Sums of squares for the gap of a 5-state chain with a matrix-product ground state

On an infinite chain with the states |0⟩, |1⟩, |2⟩, |3⟩, |4⟩, Ω has amplitudes ⋯A(s₁)A(s₂)⋯, where
A(0) = [[0,0,1], [−2,0,0], [0,−1,0]]
A(1) = [[1,0,0], [0,1,0], [0,0,−1]]
A(2) = [[0,2,0], [0,0,−1], [1,0,0]]
A(3) = [[0,0,2], [−1,0,0], [0,1,0]]
A(4) = [[0,1,0], [0,0,−1], [−1,0,0]]
In H = Σhᵢ, each h projects 2 adjacent sites on the kernel of their density matrix in Ω. Bound the bulk gap Δ.

All bounds are rounded outwards (lower ones down, upper ones up). The percentage width comes from the printed bounds.

The entries of A(s₁)A(s₂) give the 2-site states that occur in Ω:
(1,1): |02⟩ − |04⟩ + |11⟩ − 4|20⟩ − 2|23⟩ + 2|32⟩ − 2|34⟩ − 2|40⟩ − |43⟩
(1,2): −|00⟩ + |03⟩ + 2|12⟩ + |14⟩ + 2|21⟩ − 2|30⟩ + 2|33⟩ + |41⟩
(1,3): −|01⟩ + |10⟩ + 2|13⟩ − 2|22⟩ − 2|24⟩ − 2|31⟩ − |42⟩ − |44⟩
(2,1): −2|01⟩ − 2|10⟩ − |13⟩ − |22⟩ + |24⟩ − |31⟩ − |42⟩ + |44⟩
(2,2): −4|02⟩ − 2|04⟩ + |11⟩ + |20⟩ − |23⟩ − 2|32⟩ − |34⟩ + |40⟩ − |43⟩
(2,3): −2|00⟩ − 4|03⟩ − |12⟩ − |14⟩ + |21⟩ − |30⟩ − 2|33⟩ + |41⟩
(3,1): 2|00⟩ + |03⟩ − |12⟩ + |14⟩ + |21⟩ − 2|30⟩ − |33⟩ − |41⟩
(3,2): −|01⟩ + |10⟩ − |13⟩ + 2|22⟩ + |24⟩ + |31⟩ − 2|42⟩ − |44⟩
(3,3): |02⟩ + |04⟩ + |11⟩ + |20⟩ + 2|23⟩ − |32⟩ − |34⟩ − |40⟩ − 2|43⟩
They span 9 of 25 dimensions. Products of length 2 span all 3×3 matrices and 3 sites have exactly 9 zero-energy states. So on any longer stretch those differ only by their end indices, and Ω is the infinite chain's only one. The range of h, split into the parts P that it does not mix, is the orthogonal complement, spanned by these vectors:
P₁: |00⟩ − |03⟩ + |33⟩; |00⟩ + |12⟩ + |21⟩ + |30⟩ − |33⟩ + |41⟩; |03⟩ − |12⟩ − |14⟩ − |21⟩ − |30⟩ + 2|41⟩; 2|12⟩ − |14⟩ − |21⟩ − |30⟩ − |33⟩ − |41⟩; |12⟩ + |14⟩ − 2|21⟩ − |30⟩ − |33⟩ + |41⟩
P₂: |13⟩ + |24⟩; |01⟩ + |10⟩ − |22⟩ + |24⟩ − |42⟩ + |44⟩; |01⟩ − |10⟩ − |22⟩ + |31⟩ − |42⟩ − |44⟩; |13⟩ − |22⟩ + 2|31⟩ − |42⟩ + |44⟩; 2|01⟩ − |10⟩ + |13⟩ + |22⟩ − |31⟩ − 2|42⟩ + |44⟩
P₃: |02⟩ − |04⟩ + |11⟩ − |32⟩ + |43⟩; |11⟩ + |20⟩ + |32⟩ − |34⟩ + |43⟩; |11⟩ + |32⟩ + |34⟩ + |40⟩ − |43⟩; |02⟩ − |04⟩ − |11⟩ + |20⟩ − |23⟩ − |43⟩; |04⟩ − |11⟩ − |20⟩ − |32⟩ − |34⟩ + |40⟩; |04⟩ + |20⟩ − 2|23⟩ + |34⟩ − |40⟩ − |43⟩

The transfer map E(X) = ΣA(s)XA(s)ᵀ is [[1,5,5], [5,1,2], [2,2,1]] on X₁₁,X₂₂,X₃₃ and [[1,−3,−4], [1,−1,0], [1,1,−1]] on X₁₂,X₂₃,X₃₁ (likewise transposed). From (x + 4)(x + 1)(x − 8)(x³ + x² + 6x + 10)² = 0 its top eigenvalue is λ = 8, with left eigenvector L = diag(1, 1, 1) and right R = diag(15, 13, 8). The next in modulus is −4, so the correlation length is 1.44.

One site has density matrix [[81,0,0,33,0], [0,36,0,0,0], [0,0,75,0,19], [33,0,0,60,0], [0,0,19,0,36]]/288. A single mode Σₓe^(ikx)(Oₓ − ⟨O⟩)Ω is orthogonal to Ω, so Δ is at most its energy f/S, where f and S are the Fourier sums over all x of ⟨O₀†HOₓ⟩ and of the connected Cₓ = ⟨O₀†Oₓ⟩. Cₓ and S come from unrounded values. The 9 best distinct bounds from the |s⟩⟨t|, with k the best multiple of π/2 or π/3 for each O:
O | ⟨O⟩ | C₀, C₁, C₂ | f | k | S | Δ ≤
|0⟩⟨0| | 9/32 | 207/1024, −103/3072, 103/6144 | 0.2259 − 0.006710 cos k | π | 0.3363 | 0.692
|0⟩⟨1| | 0 | 1/8, 13/768, −67/9216 | 0.1177 + 0.01483 cos k | π/3 | 0.1534 | 0.816
|0⟩⟨2| | 0 | 25/96, −13/288, −83/9216 | 0.246 − 0.0691 cos k | 2π/3 | 0.321 | 0.874
|0⟩⟨4| | 0 | 1/8, −1/576, −7/9216 | 0.1175 − 0.005145 cos k | π/3 | 0.1281 | 0.898
|2⟩⟨1| | 0 | 1/8, 29/2304, −17/2048 | 0.1274 + 0.01032 cos k | π/2 | 0.1432 | 0.890
|2⟩⟨2| | 25/96 | 0.193, −229/9216, 61/4608 | 0.2284 − 0.02712 cos k | π | 0.2957 | 0.865
|2⟩⟨4| | 19/288 | 0.121, −0.0152, 0.0107 | 0.1263 + 0.005614 cos k | π | 0.1958 | 0.617
|3⟩⟨2| | 0 | 25/96, −25/1152, −17/2304 | 0.2440 + 0.004163 cos k | π | 0.2934 | 0.818
|3⟩⟨4| | 0 | 1/8, 59/2304, 37/18432 | 0.1339 + 0.002964 cos k | 0 | 0.1754 | 0.781
Optimizing a plane wave of one tensor B that replaces the A's on 1, 2, 3 sites (36, 180, 900 parameters, 6 s) gives Δ ≤ 0.150, 0.135, 0.133 at k = π.

Lower bounds. Let εₘ be the least nonzero level of m consecutive terms with open ends. Terms more than 1 apart commute, so their products are ≥ 0, and ‖h‖ ≤ 1. Squaring the block and adding its translates, as Knabe did, then gives Δ ≥ (mεₘ − 1)/(m − 1), which no length below makes positive. More flexibly, a semidefinite program makes Σᵢⱼhᵢhⱼ/(m − |i − j|) − γΣhᵢ/m + Y⊗1 − 1⊗Y ≥ 0 on the block, where Y acts on the excited states of m − 1 terms, within each class of strings that they connect. Over all translates Y cancels and only distant products are missing, so H² ≥ γH and Δ ≥ γ.
m | largest matrix | εₘ ≥ | unknowns in Y | γ | seconds
2 | 42 | 0.0668 | 51 | fails (≈ −0.57) | 0.07
3 | 209 | 0.0968 | 2301 | 0.0749 | 6

What mattered at m = 3. Each version of that inequality is limited by a worst block state (uncertified), whose products at distance 0, 1, … add up to about the best γ, in units of its energy. With Y = 0 it has 27, 52, 21% of its energy on successive terms, whereas Y forces equal shares.
version | % of its energy in the leading parts of h | products by distance | γ
Y = 0 | P₃: 42, P₁: 37, P₂: 21 | 1.000, −1.361, 0.050 | none
no products beyond distance 1 | P₃: 49, P₁: 31, P₂: 20 | 1.000, −1.234 | none
full | P₃: 42, P₁: 34, P₂: 24 | 1.0000, −1.0129, 0.0879 | 0.0749
The best trial state puts 36, 30, 34% of its energy in P₁, P₂, P₃.

So 0.0749 ≤ Δ ≤ 0.133, a width of 44% of the upper bound. A ring of 6 sites has gap 0.132 (uncertified).